From DQG towards DQG+T1+T2, one inequality at a time: germane (GeH₄) with Ge–H1 at 2.2 Å, (8e, 8o)

The model geometry is Td, with these bond lengths in Å: each Ge–H 1.53. From there Ge–H1 is set to 2.2 Å, the pieces moving rigidly. H is the Coulomb Hamiltonian of 8 electrons in the 8 natural orbitals of a ¹A′ CASSCF/cc-pVDZ solution, with 14 inner orbitals (10 a′, 4 a″) kept full. This finite model is defined by its integrals in double precision, and its lower bounds say nothing about the continuum.

Orbitals (Cs labels; main atomic weights):
1 (a′): σ(Ge–H); Ge 4s 52%, H2/H3/H4 1s 44%
2 (a′): σ(Ge–H2); Ge 4p 42%, H2 1s 38%
3 (a″): σ(Ge–H3, Ge–H4); H3/H4 1s 57%, Ge 4p 42%
4 (a′): σ(Ge–H1); H1 1s 54%, Ge 4p 37%
5 (a′): σ*(Ge–H1); H1 1s 44%, Ge 4p 34%
6 (a′): σ*(Ge–H); H2/H3/H4 1s 46%, Ge 4s 26%
7 (a′): σ*(Ge–H2); Ge 4p 55%, H2 1s 27%
8 (a″): σ*(Ge–H3, Ge–H4); Ge 4p 55%, H3/H4 1s 41%

The determinant Φ with occupations |22220000⟩ lies at −2077.5743 hartree. E is H's lowest singlet eigenvalue, in millihartree (mEh) from there, and −E will be called the correlation energy. Starting from the DQG lower bound, how much does each short violated inequality of type T1 or T2 buy?

Energy bounds are rounded outwards (lower ones down, upper ones up). The gaps and percentages that follow come from the printed numbers.

⟨H⟩ is linear in the one- and two-electron density matrices (the moments), so its minimum under conditions that every state obeys is a lower bound, here certified in interval arithmetic. The minimizing moments are called the optimum. With annihilators a, occupations n = a†a and their total N, ⟨B†B⟩ ≥ 0 for any linear combination B of monomials aa (D), a†a† (Q) or a†a (G). For aaa (T1) or a†aa (T2), the three-electron terms cancel in ⟨B†B + BB†⟩ ≥ 0. The moments are spin-invariant, and obey the sum rules ⟨X(N − 8)⟩ = ⟨XS_z⟩ = 0 for X = 1 or a†a.

Full CI (924 ¹A′ functions) gives a state Ψ with the leading weights |22220000⟩ 0.917, |22202000⟩ 0.046, |20220020⟩ 0.0031, |22020002⟩ 0.0031, |11220110⟩ 0.0029, |12120101⟩ 0.0029 and occupations 1.985, 1.973, 1.973, 1.899, 0.104, 0.027, 0.020, 0.020. Ψ proves E ≤ −76.9212 and is numerically exact, so a lower bound's gap to that is its own slack. DQG gives E ≥ −88.73, a gap of 15% of the correlation energy, and DQG+T1+T2 gives E ≥ −77.0274 (0.14%, in 4.2 s). Each step below finds a few monomials that expose a violation in the last optimum, imposes the condition on all their combinations (a small block of its matrix), and minimizes again. Progress is given as a share of the way from DQG to DQG+T1+T2. Moments are uncertified, and those of the DQG optimum include the occupations 1.974, 1.970, 1.970, 1.896, 0.107, 0.031, 0.026, 0.026.

Step 1. The optimum violates T2 on orbitals 1 [σ(Ge–H)], 4 [σ(Ge–H1)] and 7 [σ*(Ge–H2)]. Take B₁ = a†₄↓a₇↓a₄↑ and B₂ = a†₄↓a₇↓a₁↑ (braces are anticommutators).
rounded mean of | Ψ | DQG
{B₁†, B₁} = n₄↑(1−n₄↓)n₇↓ + (1−n₄↑)n₄↓(1−n₇↓) = n₄↓ − n₄↑n₄↓ + n₄↑n₇↓ − n₄↓n₇↓ | 0.0014 | 0.0014
{B₂†, B₂} = n₁↑(1−n₄↓)n₇↓ + (1−n₁↑)n₄↓(1−n₇↓) | 0.0057 | 0.0005
{B₁†, B₂} = [(1−n₄↓)n₇↓ − n₄↓(1−n₇↓)]a†₄↑a₁↑ = −(n₄↓ − n₇↓)a†₄↑a₁↑ | 0.0013 | 0.0035
In the last column the cross term's size exceeds the Cauchy–Schwarz limit √(0.0014×0.0005) = 0.0008. For B = B₁ − B₂, ⟨B†B + BB†⟩ = 0.0014 + 0.0005 − 2×0.0035 = −0.0051, against 0.0045 in Ψ. Then E ≥ −88.69, up by 0.04, and 0.3% of the way.

Step 2. The optimum violates T2 on orbitals 1 [σ(Ge–H)], 4 [σ(Ge–H1)] and 8 [σ*(Ge–H3, Ge–H4)]. Take B₁ = a†₄↓a₈↓a₄↑ and B₂ = a†₄↓a₈↓a₁↑.
rounded mean of | Ψ | after step 1
{B₁†, B₁} = n₄↑(1−n₄↓)n₈↓ + (1−n₄↑)n₄↓(1−n₈↓) = n₄↓ − n₄↑n₄↓ + n₄↑n₈↓ − n₄↓n₈↓ | 0.0014 | 0.0009
{B₂†, B₂} = n₁↑(1−n₄↓)n₈↓ + (1−n₁↑)n₄↓(1−n₈↓) | 0.0057 | −0.0002
{B₁†, B₂} = [(1−n₄↓)n₈↓ − n₄↓(1−n₈↓)]a†₄↑a₁↑ = −(n₄↓ − n₈↓)a†₄↑a₁↑ | 0.0013 | 0.0034
The last column's −0.0002 for B₂ is already impossible, and the cross term makes it worse. For B = B₁ − B₂, ⟨B†B + BB†⟩ = 0.0009 − 0.0002 − 2×0.0034 = −0.0061, against 0.0045 in Ψ. Then E ≥ −88.62, up by 0.07, and 0.9% of the way.

Step 3. The optimum violates T1 on orbitals 1 [σ(Ge–H)], 5 [σ*(Ge–H1)], 6 [σ*(Ge–H)] and 7 [σ*(Ge–H2)]. Take B₁ = a₇↑a₅↓a₁↑ and B₂ = a₇↑a₆↓a₁↑.
rounded mean of | Ψ | after step 2
{B₁†, B₁} = n₁↑n₅↓n₇↑ + (1−n₁↑)(1−n₅↓)(1−n₇↑) = 1 − n₁↑ − n₅↓ − n₇↑ + n₁↑n₅↓ + n₁↑n₇↑ + n₅↓n₇↑ | 0.0060 | 0.0036
{B₂†, B₂} = n₁↑n₆↓n₇↑ + (1−n₁↑)(1−n₆↓)(1−n₇↑) | 0.0060 | 0.0010
{B₁†, B₂} = [n₁↑n₇↑ − (1−n₁↑)(1−n₇↑)]a†₅↓a₆↓ = −(1 − n₁↑ − n₇↑)a†₅↓a₆↓ | −0.0005 | −0.0039
In the last column the cross term's size exceeds the Cauchy–Schwarz limit √(0.0036×0.0010) = 0.0019. For B = B₁ + B₂, ⟨B†B + BB†⟩ = 0.0036 + 0.0010 − 2×0.0039 = −0.0032, against 0.0110 in Ψ. Then E ≥ −88.60, up by 0.02, and 1.1% of the way.

Step 4. The optimum violates T2 on orbitals 1 [σ(Ge–H)], 4 [σ(Ge–H1)] and 6 [σ*(Ge–H)]. Take B₁ = a†₆↑a₄↑a₁↑ and B₂ = a†₄↓a₆↓a₄↑.
rounded mean of | Ψ | after step 3
{B₁†, B₁} = n₁↑n₄↑(1−n₆↑) + (1−n₁↑)(1−n₄↑)n₆↑ = n₆↑ + n₁↑n₄↑ − n₁↑n₆↑ − n₄↑n₆↑ | 0.9339 | 0.9427
{B₂†, B₂} = n₄↑(1−n₄↓)n₆↓ + (1−n₄↑)n₄↓(1−n₆↓) | 0.0011 | 0.0002
{B₁†, B₂} = −[n₄↑ + (1−n₄↑)]a†₁↑a†₄↓a₆↓a₆↑ = −a†₁↑a†₄↓a₆↓a₆↑ | 0.0135 | 0.0439
In the last column the cross term's size exceeds the Cauchy–Schwarz limit √(0.9427×0.0002) = 0.0137. For B = B₁ − 14B₂, ⟨B†B + BB†⟩ = 0.9427 + 196×0.0002 − 28×0.0439 = −0.2473, against 0.7715 in Ψ. Then E ≥ −88.55, up by 0.05, and 1.5% of the way.

Step 5. The optimum violates T1 on orbitals 1 [σ(Ge–H)], 5 [σ*(Ge–H1)], 6 [σ*(Ge–H)] and 8 [σ*(Ge–H3, Ge–H4)]. Take B₁ = a₈↑a₅↓a₁↑ and B₂ = a₈↑a₆↓a₁↑.
rounded mean of | Ψ | after step 4
{B₁†, B₁} = n₁↑n₅↓n₈↑ + (1−n₁↑)(1−n₅↓)(1−n₈↑) = 1 − n₁↑ − n₅↓ − n₈↑ + n₁↑n₅↓ + n₁↑n₈↑ + n₅↓n₈↑ | 0.0060 | 0.0034
{B₂†, B₂} = n₁↑n₆↓n₈↑ + (1−n₁↑)(1−n₆↓)(1−n₈↑) | 0.0060 | 0.0010
{B₁†, B₂} = [n₁↑n₈↑ − (1−n₁↑)(1−n₈↑)]a†₅↓a₆↓ = −(1 − n₁↑ − n₈↑)a†₅↓a₆↓ | −0.0005 | −0.0037
In the last column the cross term's size exceeds the Cauchy–Schwarz limit √(0.0034×0.0010) = 0.0018. For B = B₁ + B₂, ⟨B†B + BB†⟩ = 0.0034 + 0.0010 − 2×0.0037 = −0.0030, against 0.0110 in Ψ. Then E ≥ −88.53, up by 0.02, and 1.7% of the way.

Step 6. The optimum violates T1 on orbitals 1 [σ(Ge–H)], 4 [σ(Ge–H1)], 5 [σ*(Ge–H1)] and 6 [σ*(Ge–H)]. Take B₁ = a₆↑a₄↑a₁↓ and B₂ = a₅↑a₄↑a₁↓.
rounded mean of | Ψ | after step 5
{B₁†, B₁} = n₁↓n₄↑n₆↑ + (1−n₁↓)(1−n₄↑)(1−n₆↑) = 1 − n₁↓ − n₄↑ − n₆↑ + n₁↓n₄↑ + n₁↓n₆↑ + n₄↑n₆↑ | 0.0094 | 0.0046
{B₂†, B₂} = n₁↓n₄↑n₅↑ + (1−n₁↓)(1−n₄↑)(1−n₅↑) | 0.0028 | 0.0026
{B₁†, B₂} = [n₁↓n₄↑ − (1−n₁↓)(1−n₄↑)]a†₆↑a₅↑ = −(1 − n₁↓ − n₄↑)a†₆↑a₅↑ | −0.0045 | −0.0050
In the last column the cross term's size exceeds the Cauchy–Schwarz limit √(0.0046×0.0026) = 0.0035. For B = B₁ + B₂, ⟨B†B + BB†⟩ = 0.0046 + 0.0026 − 2×0.0050 = −0.0028, against 0.0032 in Ψ. Then E ≥ −88.45, up by 0.08, and 2.4% of the way.

Step 7. The optimum violates T2 on orbitals 1 [σ(Ge–H)], 4 [σ(Ge–H1)] and 6 [σ*(Ge–H)]. Take B₁ = a†₆↓a₄↑a₁↑ and B₂ = a†₄↓a₆↑a₄↑.
rounded mean of | Ψ | after step 6
{B₁†, B₁} = n₁↑n₄↑(1−n₆↓) + (1−n₁↑)(1−n₄↑)n₆↓ = n₆↓ + n₁↑n₄↑ − n₁↑n₆↓ − n₄↑n₆↓ | 0.9339 | 0.9423
{B₂†, B₂} = n₄↑(1−n₄↓)n₆↑ + (1−n₄↑)n₄↓(1−n₆↑) | 0.0014 | 0.0005
{B₁†, B₂} = [n₄↑ + (1−n₄↑)]a†₁↑a†₄↓a₆↓a₆↑ = a†₁↑a†₄↓a₆↓a₆↑ | −0.0135 | −0.0421
In the last column the cross term's size exceeds the Cauchy–Schwarz limit √(0.9423×0.0005) = 0.0217. For B = B₁ + 15B₂, ⟨B†B + BB†⟩ = 0.9423 + 225×0.0005 − 30×0.0421 = −0.2082, against 0.8439 in Ψ. Then E ≥ −88.41, up by 0.04, and 2.7% of the way.

Step 8. The optimum violates T1 on orbitals 1 [σ(Ge–H)], 2 [σ(Ge–H2)], 6 [σ*(Ge–H)], 7 [σ*(Ge–H2)] and 8 [σ*(Ge–H3, Ge–H4)]. Take B₁ = a₈↑a₆↑a₂↓ and B₂ = a₈↑a₇↑a₁↓.
rounded mean of | Ψ | after step 7
{B₁†, B₁} = n₂↓n₆↑n₈↑ + (1−n₂↓)(1−n₆↑)(1−n₈↑) = 1 − n₂↓ − n₆↑ − n₈↑ + n₂↓n₆↑ + n₂↓n₈↑ + n₆↑n₈↑ | 0.0073 | 0.0081
{B₂†, B₂} = n₁↓n₇↑n₈↑ + (1−n₁↓)(1−n₇↑)(1−n₈↑) | 0.0037 | −0.0003
{B₁†, B₂} = [n₈↑ + (1−n₈↑)]a†₂↓a†₆↑a₇↑a₁↓ = a†₂↓a†₆↑a₇↑a₁↓ | 0.0034 | 0.0032
The last column's −0.0003 for B₂ is already impossible, and the cross term makes it worse. For B = B₁ − 2B₂, ⟨B†B + BB†⟩ = 0.0081 − 4×0.0003 − 4×0.0032 = −0.0059, against 0.0085 in Ψ. Then E ≥ −88.38, up by 0.03, and 3.0% of the way.

Some later steps, taken in the same way:
step | type | the block's lowest eigenvalue | E ≥ | of the way | gap over −E
10 | T1 | −0.0016 | −88.29 | 3.8% | 15%
15 | T2 | −0.00092 | −88.01 | 6.2% | 14%
20 | T2 | −0.0015 | −87.79 | 8.0% | 14%
30 | T1 | −0.00081 | −87.44 | 11% | 14%
40 | T1 | −0.00063 | −87.13 | 14% | 13%

At step 10, withdrawing the block of step 1, 2, 3, 4, 5, 6, 7 or 8 would cost under 0.01, under 0.01, 0.02, 0.14, 0.02, 0.13, 0.03 or 0.04 mEh. After step 40, the whole matrices still have an eigenvalue of −0.0085 in T1 and −0.013 in T2.